N–H stretches of carbamoyl chloride with 4 quanta

In carbamoyl chloride (SMILES NC(=O)Cl), take 2 N–H bonds that share their N atom, and no other motion. With Δrᵢ a bond's extension and Morse parameters a = (2.11, 2.12) Å⁻¹, let xᵢ = aᵢΔrᵢ ∈ ℝ, pᵢ = −i∂/∂xᵢ and yᵢ = 1 − exp(−xᵢ). Masses, angles and B3LYP/def2-SVP force constants, rounded, give in cm⁻¹

H = 79.8p₁² + 80.6p₂² − 5.45p₁p₂ + 42600y₁² + 41400y₂² − 520y₁y₂.

With eigenvalues E₀ ≤ E₁ ≤ … counted by multiplicity, enclose the cluster E₁₀ to E₁₄, in which the bonds share 4 quanta. All claims are about this model, not about experiment.

Bounds, including derived ones and the highest Ritz value, are rounded outwards (lower ones down, upper ones up), and the fraction paid for each cross term is rounded up. Percentages come from the printed numbers.

Uncoupled, the Morse levels are 3687.536(v + ½) − 79.8(v + ½)² for bond 1 and 3653.404(v + ½) − 80.6(v + ½)² for bond 2. In products of those states the cluster's diagonal energies are 16782.3 for |40⟩; 17222.4 for |31⟩; 17343.6 for |22⟩; 17146.1 for |13⟩; 16629.8 for |04⟩. Moving one quantum gives elements such as ⟨40|H|31⟩ = −123.2, ⟨31|H|22⟩ = −151.4, ⟨22|H|13⟩ = −151.3 and ⟨13|H|04⟩ = −122.9; for harmonic bonds 1 and 2 with a single quantum it would be −2.725·22.88 − 260/22.88 = −73.7, where 22.88 is the geometric mean of √(42600/79.8) and √(41400/80.6). The eigenvalues of this block are the usual local-mode estimate, and are not bounds.

To count levels, pay for each cross term out of its two squares (2|ab| ≤ a² + b²). That leaves 0.966 of the pᵢ² terms and 0.993 of the yᵢ² terms, so H is at least a sum of Morse oscillators with levels 3611.598(v + ½) − 77.0868(v + ½)² for bond 1 and 3578.169(v + ½) − 77.8596(v + ½)² for bond 2. It gives E₁₀ ≥ 16311.6, which is 286 too low. But it has just 15 states with at most 4 quanta, and the lowest of the others, |05⟩, proves E₁₅ ≥ 19111.2.

That is 1613 above the highest Ritz value in those 15 products, 17497.91, so Temple's inequality, with that Ritz vector's variance, gives E₁₄ ≥ 17486.73. For the other levels it would divide by spacings inside the cluster. Lehmann's method needs only the outer gap: if (H − λ)(H − 19111.2) is negative on a j-dimensional space, then E_(15−j) > λ. The table gives the distance between Lehmann's and Ritz's bounds before rounding (but with their floating-point margins), for three levels and for the widest in the cluster, which is also given relative to the cluster's spread of 896.

quanta in the basis | functions | E₀ | E₁₀ | E₁₄ | widest | widest/spread | time
≤ 4 | 15 | 9.9×10⁻⁵ | 4.8 | 11 | 13 | 1.5% | 20 ms
≤ 6 | 28 | 2.0×10⁻⁶ | 0.94 | 0.54 | 2.1 | 0.23% | 20 ms
≤ 8 | 45 | 5.7×10⁻⁷ | 0.030 | 0.016 | 0.053 | 0.0059% | 40 ms
≤ 10 | 66 | 6.7×10⁻⁷ | 0.0017 | 0.00071 | 0.0020 | 0.00022% | 60 ms

The best enclosures are 3629.77598 ≤ E₀ ≤ 3629.77599 and the following. The last column is the Ritz state's weight on products with all quanta in one bond, uncertified.

level | enclosure | block's eigenvalue | which is | weight
E₁₀ | [16598.0713, 16598.0731] | 16599.45 | too high | 0.94
E₁₁ | [16744.6366, 16744.6383] | 16746.08 | too high | 0.91
E₁₂ | [17052.5712, 17052.5732] | 17055.21 | too high | 0.08
E₁₃ | [17224.1548, 17224.1564] | 17226.91 | too high | 0.06
E₁₄ | [17494.3889, 17494.3898] | 17496.49 | too high | 0.01

The same calculation encloses the lower clusters. The lowest 2 levels of a cluster span [142.38, 142.39] with 1 quantum, [101.37, 101.38] with 2, [106.10, 106.11] with 3 and [146.56, 146.57] with 4.

Gaps and ratios use the printed bounds unless stated. Intermediate decimals and uncertified values are each rounded from full precision.